A ground-state bootstrap for a spin-½ chain with XXZ, ZXX and XX terms

Each site n ∈ ℤ has a spin ½, with Pauli matrices Xₙ, Yₙ, Zₙ, and

H = Σₙ [XₙXₙ₊₁Zₙ₊₂ + ZₙXₙ₊₁Xₙ₊₂ − 2 XₙXₙ₊₁].

Without a trial state, bound ⟨ZₙZₙ₊₁⟩ and the energy per site, e, in every translation-invariant ground state.

Bounds are rounded outwards (lower ones down, upper ones up). Widths and percentages come from the printed bounds.

A ground state is stationary and no local operator A can lower its energy, so ⟨[H, A]⟩ = 0 and ⟨A†[H, A]⟩ ≥ 0. Here

[H, Xₙ] = 2i(Xₙ₋₂Xₙ₋₁Yₙ + YₙXₙ₊₁Xₙ₊₂),
[H, Yₙ] = 2i(−2Xₙ₋₁Zₙ − 2ZₙXₙ₊₁ − Xₙ₋₂Xₙ₋₁Xₙ + Zₙ₋₂Xₙ₋₁Zₙ + Xₙ₋₁ZₙZₙ₊₁ + Zₙ₋₁ZₙXₙ₊₁ − XₙXₙ₊₁Xₙ₊₂ + ZₙXₙ₊₁Zₙ₊₂),
[H, Zₙ] = 2i(2Xₙ₋₁Yₙ + 2YₙXₙ₊₁ − Zₙ₋₂Xₙ₋₁Yₙ − Xₙ₋₁YₙZₙ₊₁ − Zₙ₋₁YₙXₙ₊₁ − YₙXₙ₊₁Zₙ₊₂).

A semidefinite program over locally translation-invariant density matrices on four spins gives only ⟨ZₙZₙ₊₁⟩ ≥ −1. Each line adds one equation, or the real part of one inequality, rescaled and with its strings translated to the origin. It was picked for its gain and brevity, from up to 12 violated ones tried at that step. Its value at the previous optimum and the program's new bound follow. Any last steps that gained almost nothing are left out.
- A = Z₂ − iX₁Y₂: ⟨2Z₁ + 4X₁X₂ − 2X₁X₃ − 3X₁X₂Z₃ − 2Z₁X₂X₃ + X₁X₃Z₄⟩ ≥ 2 (was 0.00), and now ⟨ZₙZₙ₊₁⟩ ≥ −0.846.
- A = 2X₁ − iY₁ + 2X₂: ⟨4Z₁ + 4X₁X₂ − 2Z₁Z₂ + 2X₁X₃ − 2Z₁Z₃ + 11X₁X₂Z₃ + 4X₁Z₂X₃ + 11Z₁X₂X₃ + 2X₁X₂X₃X₄ + 2Y₁Y₂X₃X₄ − 2Z₁X₂Z₃X₄⟩ ≤ 0 (was 2.84), and now ⟨ZₙZₙ₊₁⟩ ≥ −0.838.
- A = X₁Z₂ − Z₁X₂: ⟨2X₁X₂ + Z₁Z₂ − X₁X₂Z₃ − Z₁X₂X₃ − Z₁Z₂Z₃⟩ ≥ 0 (was −0.11), and now ⟨ZₙZₙ₊₁⟩ ≥ −0.835.

Starting afresh from e ≤ 2.450:
- A = 2Z₂ − iX₁Y₂: ⟨4Z₁ + 10X₁X₂ − 4X₁X₃ − 6X₁X₂Z₃ − 5Z₁X₂X₃ + 2X₁X₃Z₄⟩ ≥ 4 (was −17.99), and now e ≤ 0.115.
- A = Y₁Z₂ + Z₁Y₂: ⟨4X₁X₂ + 4X₁X₃ − 2X₁X₂Z₃ − 2Z₁X₂X₃ − Z₁X₂X₄ − X₁X₃Z₄⟩ ≥ 0 (was −2.37), and now e ≤ 0.009.
- A = X₁X₂ + 2Y₁Y₂: ⟨8X₁X₂ − 5X₁X₂Z₃ − 5Z₁X₂X₃ + 2X₁X₂Z₄ + 2Z₁X₃X₄⟩ ≥ 0 (was −0.30), and now e ≤ 0.001.
The short conditions tried left ⟨ZₙZₙ₊₁⟩ ≤ 1 almost or wholly unchanged.

The state may be averaged over complex conjugation and over the Pauli strings that commute with H, which settles many equations. With the remaining ones that fit the window (for single strings A within it), and the inequalities of all A on k adjacent spins, the bounds are as follows. Widths are those of e, relative to the estimate |e| ≈ 2.40223 from the trial state below.

spins | k | equations | ⟨ZₙZₙ₊₁⟩ | e | width / |e| | time
3 | 1 | 0 | −1 to 1 | −2.667 to 0.001 | 111% | 0.05 s
4 | 2 | 2 | −0.740 to 1 | −2.450 to 0.001 | 102% | 0.1 s
5 | 3 | 10 | −0.285 to 0.492 | −2.405 to −1.482 | 38% | 0.7 s
6 | 3 | 46 | −0.210 to 0.434 | −2.402585 to −1.586 | 34% | 6 s

A matrix-product state of bond dimension 16 has ⟨ZₙZₙ₊₁⟩ = 0.0628 and proves e ≤ −2.40223. On six spins:

conditions | ⟨ZₙZₙ₊₁⟩
equations only | −0.712 to 1
equations, k = 1 | −0.712 to 1
equations, k = 2 | −0.420 to 1
equations, k = 3 | −0.210 to 0.434
e ≤ −2.40223 only | 0.039 to 0.083
equations, k = 3, e ≤ −2.40223 | 0.056 to 0.068

The interval from commutators, of width 0.644, is 15 times wider than the one from the trial energy, of width 0.044. On six spins positivity alone gives e ≥ −2.402823, and commutators raise that to −2.402585, closing about 40% of its gap to −2.40223. Without a trial state, the best bounds are −0.210 ≤ ⟨ZₙZₙ₊₁⟩ ≤ 0.434 and −2.402585 ≤ e ≤ −1.586. They come from the first table's row for six spins. The programs' certificates are not printed.